19 particles with the Coulomb repulsion 1/r in a periodic 3D cell

19 identical classical particles lie in a periodic cell of volume 19, which is the primitive cell of a bcc lattice. They and their images interact by v(r) = 1/r, in a uniform neutralizing background. Enclose e₀, the least value of the energy per particle e.

Bounds are rounded outwards (lower ones down, upper ones up). Gaps come from the printed bounds.

The edges are 2.912, 2.912, 2.912, and the wave exp(2πik·x) with indices (n₁ n₂ n₃) has k² = q/5.651, where q = n₁² + n₂² + n₃² + n₁n₂ + n₁n₃ + n₂n₃. Take Ewald's split v = s + w with s = erfc(√π r)/r, and let a hat denote the Fourier transform. Then e = b + ½ Σ s(r) + ½ Σ m ŵ(k). The first sum is over a particle's partners and images, averaged over particles, and the second over k ≠ 0, with m = |Σ exp(2πik·x)|²/361. The constant is b = [−ŝ(0) − w(0)]/2 = −1.5. Both sums are nonnegative, and a particle's own images give 4.01×10⁻¹³, so e₀ ≥ −1.5000.

A Bravais lattice fits if its reciprocal basis has integer indices with determinant ±19. The best found are:
basis | q | first three r (partners) | ½ Σ s | ½ Σ m ŵ | e, at most
(3 −1 −1) (1 0 2) (1 −3 0) | 6, 7, 7 | 1.091 (6), 1.157 (6), 1.59 (6) | 0.0270 | 0.0305 | −1.4425
(2 −1 −2) (1 0 2) (0 3 −1) | 5, 7, 7 | 0.949 (2), 1.013 (2), 1.187 (2) | 0.03623 | 0.04030 | −1.4234
(2 1 −2) (1 −3 1) (1 0 2) | 5, 6, 7 | 0.902 (2), 1.043 (2), 1.147 (2) | 0.04140 | 0.04433 | −1.4142
(1 −2 −1) (2 −2 1) (3 1 −2) | 5, 5, 9 | 0.844 (2), 1.133 (2), 1.184 (2) | 0.0514 | 0.0526 | −1.3960
None of 304 numerical descents beats the first.

Following Delsarte and Yudin, move a function g(x) = Σ g_k cos(2πk·x)/19 from the first sum to the second. Both stay nonnegative if g lies below s summed over images and g_k ≥ −ŵ(k), and the bound rises by [g₀ − g(0)]/2. Linear programs find g, and Taylor bounds on boxes prove the inequality. Gaps are relative to the 0.0575 between b and the upper bound. Unused waves have g_k = 0, so their ½ Σ m ŵ is dropped, which is listed for the best trial on the same scale. The relaxed (dual) optimum can give an unused wave an impossible m ≤ −0.002, and the first with k² < 5.5 is named.
q up to | waves | lower bound | gap | dropped | violated | seconds
2 | 18 | −1.4891 | 81% | 53% | m(2 0 −1) = −0.21 | 0.2
4 | 54 | −1.4755 | 57% | 53% | m(2 1 −1) = −0.078 | 0.3
6 | 86 | −1.4751 | 57% | 34% | m(3 1 −2) = −0.089 | 0.2
13 | 320 | −1.4468 | 7.5% | under 0.1% | m(4 1 −2) = −0.064 | 0.4
20 | 554 | −1.4461 | 6.3% | under 0.1% | m(6 −1 −1) = −0.012 | 1.3
27 | 886 | −1.4461 | 6.3% | under 0.1% | m(6 0 −1) = −0.036 | 1.6
So −1.4461 ≤ e₀ ≤ −1.4425.

Some waves of the best certificate, with m averaged over those related by symmetry (uncertified; 0 means zero within the solvers' tolerance):
indices | number | q | k | ŵ | ŵ + g_k | m, relaxed | m, trial
(1 0 0) | 12 | 1 | 0.421 | 1.03 | 1.05 | 0 | 0
(1 1 −1) | 6 | 2 | 0.595 | 0.296 | 0.295 | 0 | 0
(2 0 −1) | 24 | 3 | 0.729 | 0.113 | 0.100 | 0 | 0
(2 0 0) | 12 | 4 | 0.841 | 0.0487 | 0.0343 | 0 | 0
(2 1 −1) | 24 | 5 | 0.941 | 0.0223 | 0.0101 | 0 | 0
(3 −1 −1) | 8 | 6 | 1.030 | 0.0107 | 0.0022 | 0 | 0.25
(3 0 −1) | 48 | 7 | 1.113 | 0.00525 | 0 | 0.20 | 0.13
(2 2 −2) | 6 | 8 | 1.190 | 0.00263 | 0 | 0.32 | 0
(3 0 0) | 12 | 9 | 1.262 | 0.00134 | 0 | 0.048 | 0
(3 1 −2) | 24 | 9 | 1.262 | 0.00134 | 0 | 0.032 | 0.25
Over all waves, and from unrounded values, the trial's ½ Σ (ŵ + g_k) m is 78% of the gap, with 63% from (3 −1 −1), and its pairs' s − g is the rest.

The infinite bcc crystal has e = −1.4442. That lies within the enclosure, so no frustration is proved.